Thermal correlation of the spin-½ XY antiferromagnet on the comb at T = 4

The infinite comb has sites A and B in each cell (x). The bonds are A–A(1), A–B and their translates, where a bare letter means cell 0. Each site has Pauli matrices X, Y, Z, and H is the sum of XᵢXⱼ + YᵢYⱼ over bonds. Bound ⟨X₁X₂⟩, where spin 1 is on A and spin 2 is on A(1), in any equilibrium state at temperature T = 4 that has all of H's symmetries.

Bounds are rounded outwards (lower ones down, upper ones up), unless marked "about". Gaps come from the printed numbers.

In equilibrium no local operator a can lower the free energy, which gives the energy–entropy balance ⟨a†[H,a]⟩/T ≥ ⟨a†a⟩ ln(⟨a†a⟩/⟨aa†⟩). The right side is convex, and so at least its tangent (1 + t)⟨a†a⟩ − c⟨aa†⟩ whenever c ≥ eᵗ.

Number the nearby sites 3 = A(−1), 4 = B, 5 = A(2), 6 = B(1). Then [H, X₁] = −2iZ₁Y₂ − 2iZ₁Y₃ − 2iZ₁Y₄ and [H, Z₁] = −2iY₁X₂ − 2iY₁X₃ + 2iX₁Y₂ + 2iX₁Y₃ − 2iY₁X₄ + 2iX₁Y₄, and so on. Symmetry, with complex conjugation, reduces the averages needed below to m₁ = ⟨X₁X₂⟩, m₂ = ⟨Z₁Z₂⟩, m₃ = ⟨X₁X₄⟩, m₄ = ⟨X₂X₃⟩ and m₅ = ⟨X₂X₄⟩. Each inequality is scaled to whole numbers.

For a lower bound:
a = X₂ − X₁ − iY₁Z₂ + iZ₁Y₂ has ⟨a†a⟩ = 4 − 8m₁ − 4m₂, ⟨aa†⟩ = 4 + 4m₂ and ⟨a†[H,a]⟩ = 8 − 32m₁ − 8m₂ − 16m₃ + 16m₄ + 16m₅, and with t = 3/2, c = 9/2 gives 5 + 6m₁ + 13m₂ − 2m₃ + 2m₄ + 2m₅ ≥ 0.
a = Z₂ − iX₁Y₂ + iY₁X₂ − Z₁ has ⟨a†a⟩ = 4 − 8m₁ − 4m₂, ⟨aa†⟩ = 4 + 8m₁ − 4m₂ and ⟨a†[H,a]⟩ = 16 − 48m₁ − 16m₂ − 16m₃ + 16m₄ + 16m₅, and with t = 2, c = 15/2 gives 11 + 36m₁ − 11m₂ − 2m₃ + 2m₄ + 2m₅ ≥ 0.
Added with weights 4, 5, these make 75 + 204m₁ − 3m₂ − 18m₃ + 18m₄ + 18m₅ ≥ 0. As no m exceeds 1 in size, m₁ ≥ −11/17, about −0.647.

For an upper bound:
a = X₁X₂ + Y₁Y₂ + Z₁Z₂ has ⟨a†a⟩ = 3 − 4m₁ − 2m₂, ⟨aa†⟩ = 3 − 4m₁ − 2m₂ and ⟨a†[H,a]⟩ = −16m₁ − 16m₃ + 16m₄ + 16m₅, and with t = 0, c = 1 gives −m₁ − m₃ + m₄ + m₅ ≥ 0.
a = X₂ − X₁ + iY₁Z₂ − iZ₁Y₂ has ⟨a†a⟩ = 4 + 4m₂, ⟨aa†⟩ = 4 − 8m₁ − 4m₂ and ⟨a†[H,a]⟩ = −8 − 16m₁ − 8m₂ − 16m₃, and with t = 1/4, c = 9/7 gives −13 − 100m₁ − 85m₂ − 28m₃ ≥ 0.
a = Z₂ + iX₁Y₂ − iY₁X₂ − Z₁ has ⟨a†a⟩ = 4 + 8m₁ − 4m₂, ⟨aa†⟩ = 4 − 8m₁ − 4m₂ and ⟨a†[H,a]⟩ = −16 − 48m₁ + 16m₂ − 16m₃ − 16m₄ − 16m₅, and with t = 1/2, c = 5/3 gives −5 − 56m₁ + 5m₂ − 6m₃ − 6m₄ − 6m₅ ≥ 0.
Added with weights 89, 1, 15, these make −88 − 1029m₁ − 10m₂ − 207m₃ − m₄ − m₅ ≥ 0. As no m exceeds 1 in size, m₁ ≤ 131/1029, about 0.127.

Imposing this for every a on k connected sites, at 12 equally spaced t up to ±1.375, with stationarity and positive density matrices on k + 1 sites, is a semidefinite program. Gaps are relative to the size of a 14-site cluster's uncertified −0.23.
k | shapes of k sites | unknown averages | m₁ ≥ | m₁ ≤ | gap | time
1 | 2 | 4 | −1.000 | 0.504 | 654% | 0.3 s
2 | 2 | 8 | −0.459 | −0.065 | 171% | 0.2 s
3 | 2 | 51 | −0.359 | −0.122 | 103% | 1 s

At k = 3, the range is [−0.708, 0.708] without the balance inequalities, [−0.696, −0.109] with only the negative t, [−0.359, −0.105] with only the positive t, and [−0.375, −0.118] with four t up to ±1.125. Leaving out stationarity gives [−0.360, −0.121]. At other temperatures, with the t spaced to suit, it is [−0.071, −0.054] at T = 16, [−0.157, −0.092] at T = 8, [−0.638, −0.105] at T = 2 and [−0.690, −0.065] at T = 1.